Free energy of the spin-½ transverse-field Ising ferromagnet on the Cairo pentagonal lattice at T = 3

The infinite Cairo pentagonal lattice has sites A to F in each cell (x,y). The bonds are A–B, A–C, A–E(0,−1), B–C(1,0), B–D, B–F(0,−1), C–E, D–E, D–F, E–F(−1,0) and their translates, where a bare letter means cell 0. Each site has Pauli matrices X, Y, Z, and H is the sum of −XᵢXⱼ over bonds and −4 Zᵢ over sites. Bound f = −T ln tr e^(−H/T) per site.

Bounds are rounded outwards (lower ones down, upper ones up). Gaps and their scale Δ come from the printed numbers, and Δ is rounded up.

Cover the lattice with copies of a tile of N sites. The product of their Gibbs states gives Nf ≤ −T ln tr e^(−H_tile/T) + ⟨cut bonds⟩ (Gibbs–Bogoliubov). For a lower bound, put bonds related by H's symmetries in one class, and divide each coupling in the tile by the share of its class that the tiles keep. H is then the mean of that tiling's symmetric images, and as f is concave in H, Nf is at least the scaled tile's free energy.

The tile 1 = F(−1,0), 2 = A, 3 = B, 4 = C, 5 = D, 6 = E has the trace e^(8.13) + e^(6.16) + e^(5.72) + e^(5.58) + e^(5.31) + … ≈ 5183, and the cut bonds average zero, so f ≤ −4.2765. Scaling 2–3, 3–5, 1–6, 4–6, 5–6 by 8/5 and 2–4 by 2 makes the trace e^(8.36) + e^(6.86) + e^(6.03) + e^(5.83) + e^(5.37) + … ≈ 6830, so f ≥ −4.4146.

Now order the sites by y, then x, then letter. Give each a shield, a few earlier sites, and let h be its bonds to earlier sites plus its field. By strong subadditivity, f is at least the mean over sites of ⟨h⟩ − T[S(site and shield) − S(shield)]. Each term alone is at least −T ln λmax(R), where R is e^(−h/T) traced over the site.
A has the earlier neighbour E(0,−1), and R = 4.206. Its shield then grows by F(0,−1), B(−1,0), F(−1,0).
B has the earlier neighbours A, F(0,−1), and R has eigenvalues 4.057 (×2), 4.665 (×2). Its shield then grows by F(−1,0), E(1,−1).
C has the earlier neighbours A, B(−1,0), and R has eigenvalues 4.057 (×2), 4.665 (×2). Its shield then grows by F(−1,0), B.
D has the earlier neighbour B, and R = 4.206. Its shield then grows by F(−1,0), C, F(1,−1).
E has the earlier neighbours D, C, F(−1,0), and R has eigenvalues 4.206 (×6), 5.483 (×2). Its shield then grows by E(−1,0).
F has the earlier neighbour D, and R = 4.206. Its shield then grows by E, B, F(1,−1).
So −(1/2) ln(4.206 × 4.665 × 4.665 × 4.206 × 5.483 × 4.206) gives f ≥ −4.55. The Markov entropy decomposition instead minimizes that mean over density matrices that agree wherever their images under H's symmetries overlap, with shields grown to k sites. Its gap to the best tiling's f ≤ −4.2765 is given relative to Δ = 2.26, the most that the best lower bound lets f lie below −T ln 2.
k | unknown averages | f ≥ | gap/Δ | time
1 | 64 | −4.3767 | 4.4% | 0.3 s
2 | 81 | −4.3376 | 2.7% | 0.3 s
3 | 265 | −4.3325 | 2.5% | 0.6 s
4 | 1315 | −4.3307 | 2.4% | 4 s

These are some uncertified averages in the density matrices that attain those bounds, with a dash where none of them holds the sites.
average | k = 1 | k = 2 | k = 4
⟨XX⟩ on A, B | 0.223 | 0.178 | 0.162
⟨XX⟩ on A, C | 0.211 | 0.169 | 0.160
⟨Z⟩ on A | 0.815 | 0.836 | 0.838
⟨Z⟩ on B | 0.807 | 0.822 | 0.828
⟨XX⟩ on A, F(0,−1) | 0.399 | 0.104 | 0.048
⟨XX⟩ on E(0,−1), F(0,−1) | 0.429 | 0.092 | 0.046
⟨XX⟩ on D, F(−1,0) | 0.391 | 0.108 | 0.038
⟨XX⟩ on B, F(−1,0) | – | 0.340 | 0.022

With translations as the only lattice symmetry, k = 2 gives −4.3619. For comparison, the high-temperature series −T ln 2 − (53/6)T⁻¹ + (1093/36)T⁻³ is no bound. It is set beside the bounds on f here.
T | k = 2 ≥ | tiles ≤ | series
12 | −9.039 | −9.011 | −9.036
6 | −5.515 | −5.467 | −5.491
3 | −4.338 | −4.276 | −3.899
3/2 | −4.140 | −4.073 | 2.067
3/4 | −4.144 | −4.063 | 59.669